Bazley against Temple for masses 1.2, 1 and 5 and charges −3/4, −1 and 20

In the 3D continuum (ħ = 1), three particles with masses 1.2, 1 and 5 and charges −3/4, −1 and 20 have
H = 5p₁²/12 + p₂²/2 + p₃²/10 + 3/(4r₁₂) − 15/r₁₃ − 20/r₂₃.
E is the bottom of the spectrum at zero total momentum.

Final and intermediate bounds are rounded outwards (lower ones down, upper ones up), with the masses around a fixed centre rounded up. Gaps come from the printed bounds.

1. Bazley's projection. Since p₃² = (p₁ + p₂)² = −p₁²/8 + p₂²/9 + (8/9)((9/8)p₁ + p₂)², the kinetic energy is at least that of masses 1.24 and 0.979 around a fixed centre. Without 3/(4r₁₂) the ground state is exp(−18.6r₁₃ − 19.58r₂₃), at −279/2 − 195.8 = −335.3, and the next level is 837/8 higher. That alone gives E ≥ −335.3. The bare ground state has ⟨r₁₂⟩ = 3/37.2 + 3/39.16 − (3·18.6² + 7·18.6·19.58 + 3·19.58²)/(2·38.18³) ≤ 0.1147, so by Cauchy–Schwarz 3/(4r₁₂) is at least (3/4)/0.1147 times its projector. That lifts this one state and leaves the next level where it is.
E ≥ −335.3 + min((3/4)/0.1147, 837/8) ≥ −328.762. It also shows that H's second level is at least −230.675.

2. Unscreened exponents. For ψ = exp(−14.5r₁₃ − 16.7r₂₃),
Hψ/ψ = −1655779/6000 − 1/(60r₁₃) + 0.04/r₂₃ + 3/(4r₁₂) − 48.43·cos θ, with θ the angle at 3.
1/r₁₃ has mean and standard deviation 14.5, and 1/r₂₃ has 16.7; cos θ has mean 0 and variance 1/3. These are independent. Particle 2's cloud has the potential 1/r − (16.7 + 1/r)e^(−33.4r), and ⟨1/r₁₂²⟩ = ∫k dk/((1 + k²/841)(1 + k²/1115.56))².
⟨1/r₁₂⟩ = 14.5·16.7·(14.5² + 3·14.5·16.7 + 16.7²)/31.2³ ≈ 9.69188
⟨1/r₁₂²⟩ = 2·242.15²·489.14/68.64² − 8·242.15⁴·ln(16.7/14.5)/68.64³ ≈ 160.471, so Var(1/r₁₂) ≈ 66.538
⟨1/(r₁₂r₁₃)⟩ = 14.5²·16.7·47.9/31.2² ≈ 172.774, so their covariance is about 32.242
⟨1/(r₁₂r₂₃)⟩ = 16.7²·14.5·45.7/31.2² ≈ 189.849, so their covariance is about 27.995
⟨cos θ/r₁₂⟩ = 242.15²/31.2³ ≈ 1.9307
H's mean is −1655779/6000 − (1/60)·14.5 + 0.04·16.7 + (3/4)·9.69188, between −268.268 and −268.267, so E ≤ −268.267. Its variance, about ((1/60)·14.5)² + (0.04·16.7)² + 48.43²/3 + (9/16)·66.538 − 0.025·32.242 + 0.06·27.995 − 72.645·1.9307, is at most 680.4.
Temple's inequality, mean − variance/(second level − mean), gives E ≥ −268.268 − 680.4/(268.267 − 230.675) ≥ −286.368.

3. Screened exponents. For ψ = exp(−14.2r₁₃ − 16.5r₂₃),
Hψ/ψ = −100324/375 − 49/(150r₁₃) − 0.2/r₂₃ + 3/(4r₁₂) − 46.86·cos θ.
1/r₁₃ has mean and standard deviation 14.2, and 1/r₂₃ has 16.5.
⟨1/r₁₂⟩ = 14.2·16.5·(14.2² + 3·14.2·16.5 + 16.5²)/30.7³ ≈ 9.529193
⟨1/r₁₂²⟩ = 2·234.3²·473.89/70.61² − 8·234.3⁴·ln(16.5/14.2)/70.61³ ≈ 155.1488, so Var(1/r₁₂) ≈ 64.343
⟨1/(r₁₂r₁₃)⟩ = 14.2²·16.5·47.2/30.7² ≈ 166.6195, so their covariance is about 31.305
⟨1/(r₁₂r₂₃)⟩ = 16.5²·14.2·44.9/30.7² ≈ 184.1729, so their covariance is about 26.941
⟨cos θ/r₁₂⟩ = 234.3²/30.7³ ≈ 1.8973
H's mean is −100324/375 − (49/150)·14.2 − 0.2·16.5 + (3/4)·9.529193, between −268.323 and −268.322, so E ≤ −268.322. Its variance, about ((49/150)·14.2)² + (0.2·16.5)² + 46.86²/3 + (9/16)·64.343 − 0.49·31.305 − 0.3·26.941 − 70.29·1.8973, is at most 643.8.
Temple's inequality gives E ≥ −268.323 − 643.8/(268.322 − 230.675) ≥ −285.424.

Result: −285.424 ≤ E ≤ −268.322. Relative to the trial state's total binding, 268.322, the gaps are 25.0% (no repulsion), 22.5% (Bazley), 6.7% (Temple, unscreened exponents) and 6.4% (Temple, screened exponents). A large basis gives −269.780 (uncertified), 15.644 above the lower bound and 1.458 below the upper. By Eckart's inequality, the ground state's weight in exp(−14.2r₁₃ − 16.5r₂₃) is at least (268.322 − 230.675)/(285.424 − 230.675) ≥ 0.68.

Second case. Three particles with masses 1.2, 1 and 5 and charges −3/2, −1 and 20 have
H = 5p₁²/12 + p₂²/2 + p₃²/10 + 3/(2r₁₂) − 30/r₁₃ − 20/r₂₃.

1. Bazley's projection. Since p₃² = (p₁ + p₂)² = p₁²/3 − p₂²/2 + (3/2)((2/3)p₁ + p₂)², the kinetic energy is at least that of masses 10/9 and 10/9 around a fixed centre. Without 3/(2r₁₂) the ground state is exp(−100r₁₃/3 − 200r₂₃/9), at −500 − 2000/9 = −6500/9, and the next level is 500/3 higher. That alone gives E ≥ −722.23. The bare ground state has ⟨r₁₂⟩ = 3/(200/3) + 3/(400/9) − (3·(100/3)² + 7·(100/3)·(200/9) + 3·(200/9)²)/(2·(500/9)³) = 0.08334, so by Cauchy–Schwarz 3/(2r₁₂) is at least (3/2)/0.08334 times its projector.
E ≥ −6500/9 + min((3/2)/0.08334, 500/3) ≥ −704.23. It also shows that H's second level is at least −555.56.

2. Unscreened exponents. For ψ = exp(−29r₁₃ − 16.7r₂₃),
Hψ/ψ = −225694/375 − 1/(30r₁₃) + 0.04/r₂₃ + 3/(2r₁₂) − 96.86·cos θ, with θ the angle at 3.
1/r₁₃ has mean and standard deviation 29, and 1/r₂₃ has 16.7; cos θ has mean 0 and variance 1/3. These are independent. Particle 2's cloud has the potential 1/r − (16.7 + 1/r)e^(−33.4r), and ⟨1/r₁₂²⟩ = ∫k dk/((1 + k²/3364)(1 + k²/1115.56))².
⟨1/r₁₂⟩ = 29·16.7·(29² + 3·29·16.7 + 16.7²)/45.7³ ≈ 13.0548
⟨1/r₁₂²⟩ = 2·484.3²·1119.89/562.11² − 8·484.3⁴·ln(29/16.7)/562.11³ ≈ 295.093, so Var(1/r₁₂) ≈ 124.67
⟨1/(r₁₂r₁₃)⟩ = 29²·16.7·62.4/45.7² ≈ 419.628, so their covariance is about 41.039
⟨1/(r₁₂r₂₃)⟩ = 16.7²·29·74.7/45.7² ≈ 289.280, so their covariance is about 71.265
⟨cos θ/r₁₂⟩ = 484.3²/45.7³ ≈ 2.4574
H's mean is −225694/375 − (1/30)·29 + 0.04·16.7 + (3/2)·13.0548, between −582.57 and −582.56, so E ≤ −582.56. Its variance, about ((1/30)·29)² + (0.04·16.7)² + 96.86²/3 + (9/4)·124.67 − 0.1·41.039 + 0.12·71.265 − 290.58·2.4574, is at most 2700.
Temple's inequality, mean − variance/(second level − mean), gives E ≥ −582.57 − 2700/(582.56 − 555.56) = −682.57.

3. Screened exponents. For ψ = exp(−29r₁₃ − 16r₂₃),
Hψ/ψ = −35287/60 − 1/(30r₁₃) − 0.8/r₂₃ + 3/(2r₁₂) − 92.8·cos θ.
1/r₁₃ has mean and standard deviation 29, and 1/r₂₃ has 16.
⟨1/r₁₂⟩ = 29·16·(29² + 3·29·16 + 16²)/45³ ≈ 12.67376
⟨1/r₁₂²⟩ = 2·464²·1097/585² − 8·464⁴·ln(29/16)/585³ ≈ 278.7270, so Var(1/r₁₂) ≈ 118.10
⟨1/(r₁₂r₁₃)⟩ = 29²·16·61/45² ≈ 405.3412, so their covariance is about 37.802
⟨1/(r₁₂r₂₃)⟩ = 16²·29·74/45² ≈ 271.2968, so their covariance is about 68.517
⟨cos θ/r₁₂⟩ = 464²/45³ ≈ 2.3626
H's mean is −35287/60 − (1/30)·29 − 0.8·16 + (3/2)·12.67376, between −582.88 and −582.87, so E ≤ −582.87. Its variance, about ((1/30)·29)² + (0.8·16)² + 92.8²/3 + (9/4)·118.10 − 0.1·37.802 − 2.4·68.517 − 278.4·2.3626, is at most 2476.
Temple's inequality gives E ≥ −582.88 − 2476/(582.87 − 555.56) ≥ −673.55.

Result: −673.55 ≤ E ≤ −582.87. Relative to the trial state's total binding, 582.87, the gaps are 23.9% (no repulsion), 20.8% (Bazley), 17.1% (Temple, unscreened exponents) and 15.6% (Temple, screened exponents). A large basis gives −585.41 (uncertified). By Eckart's inequality, the ground state's weight in exp(−29r₁₃ − 16r₂₃) is at least (582.87 − 555.56)/(673.55 − 555.56) ≥ 0.23.